Free energy of the spin-½ anisotropic XY ferromagnet in a field on the rutile net at T = 5

The infinite rutile net has sites A to F in each cell (x,y,z). The bonds are A–B(1,0,0), A–C(0,−1,0), A–D, A–D(0,0,−1), A–E, A–E(0,0,−1), B–F, B–F(0,0,−1), C–F, C–F(0,0,−1), D–F(1,−1,0), E–F and their translates, where a bare letter means cell 0. Each site has Pauli matrices X, Y, Z, and H is the sum of −2 XᵢXⱼ − YᵢYⱼ over bonds and −3 Zᵢ over sites. Bound f = −T ln tr e^(−H/T) per site.

Bounds are rounded outwards (lower ones down, upper ones up). Gaps and their scale Δ come from the printed numbers, and Δ is rounded up.

Cover the lattice with copies of a tile of N sites. The product of their Gibbs states gives Nf ≤ −T ln tr e^(−H_tile/T) + ⟨cut bonds⟩ (Gibbs–Bogoliubov). For a lower bound, put bonds related by H's symmetries in one class, and divide each coupling in the tile by the share of its class that the tiles keep. H is then the mean of that tiling's symmetric images, and as f is concave in H, Nf is at least the scaled tile's free energy.

The tile 1 = A, 2 = C, 3 = D, 4 = E, 5 = F, 6 = B(1,0,0) has the trace e^(3.72) + e^(3.61) + e^(3.15) + e^(3.05) + e^(2.47) + … ≈ 255.04, and the cut bonds average zero, so f ≤ −4.6178. Scaling 1–3, 1–4, 2–5 by 8/3 and 4–5, 1–6 by 2 makes the trace e^(5.93) + e^(5.73) + e^(4.73) + e^(4.50) + e^(4.15) + … ≈ 1293.2, so f ≥ −5.9708.

Now order the sites by z, then y, then x, then letter. Give each a shield, a few earlier sites, and let h be its bonds to earlier sites plus its field. By strong subadditivity, f is at least the mean over sites of ⟨h⟩ − T[S(site and shield) − S(shield)]. Each term alone is at least −T ln λmax(R), where R is e^(−h/T) traced over the site.
A has the earlier neighbours C(0,−1,0), E(0,0,−1), D(0,0,−1), and R has eigenvalues 2.555 (×2), 2.623 (×2), 2.770, 2.934, 4.264, 4.292. Its shield then grows by F(1,−1,0).
B has the earlier neighbours A(−1,0,0), F(0,0,−1), and R has eigenvalues 2.371, 2.543, 3.104, 3.277. Its shield then grows by A, D(−1,0,0).
C has the earlier neighbour F(0,0,−1), and R has eigenvalues 2.555, 2.623. Its shield then grows by B, D(0,1,−1), E(0,1,−1).
D has the earlier neighbours A, F(1,−1,0), and R has eigenvalues 2.371, 2.543, 3.104, 3.277. Its shield then grows by F(0,−1,0), C.
E has the earlier neighbour A, and R has eigenvalues 2.555, 2.623. Its shield then grows by D, C, B.
F has the earlier neighbours E, C, B, and R has eigenvalues 2.555 (×2), 2.623 (×2), 2.770, 2.934, 4.264, 4.292. Its shield then grows by D(−1,0,0).
So −(5/6) ln(4.292 × 3.277 × 2.623 × 3.277 × 2.623 × 4.292) gives f ≥ −6.02. The Markov entropy decomposition instead minimizes that mean over density matrices that agree wherever their images under H's symmetries overlap, with shields grown to k sites. Its gap to the best tiling's f ≤ −4.6178 is given relative to Δ = 1.80, the most that the best lower bound lets f lie below −T ln 2.
k | unknown averages | f ≥ | gap/Δ | time
1 | 56 | −5.5652 | 53% | 0.5 s
2 | 56 | −5.4385 | 46% | 0.3 s
3 | 149 | −5.3484 | 41% | 0.7 s
4 | 958 | −5.2587 | 36% | 5 s

These are some uncertified averages in the density matrices that attain those bounds.
average | k = 1 | k = 2 | k = 4
⟨XX⟩ on A, B(1,0,0) | 0.561 | 0.545 | 0.507
⟨YY⟩ on A, B(1,0,0) | 0.113 | 0.123 | 0.096
⟨XX⟩ on A, D | 0.558 | 0.513 | 0.495
⟨YY⟩ on A, D | 0.118 | 0.129 | 0.118
⟨Z⟩ on A | 0.304 | 0.308 | 0.320
⟨Z⟩ on B | 0.387 | 0.409 | 0.416
⟨XX⟩ on C(0,−1,0), E(0,0,−1) | 0.791 | 0.618 | 0.363
⟨XX⟩ on E(0,0,−1), D(0,0,−1) | 0.786 | 0.392 | 0.374
⟨XX⟩ on A(−1,0,0), F(0,0,−1) | 0.856 | 0.818 | 0.624

With translations as the only lattice symmetry, k = 3 gives −5.4544. For comparison, the high-temperature series −T ln 2 − (19/2)T⁻¹ + (221/4)T⁻³ is no bound. It is set beside the bounds on f here.
T | k = 3 ≥ | tiles ≤ | series
20 | −14.370 | −14.188 | −14.331
10 | −7.933 | −7.565 | −7.826
5 | −5.349 | −4.617 | −4.924
5/2 | −4.746 | −3.539 | −1.997
5/4 | −4.725 | −3.226 | 19.822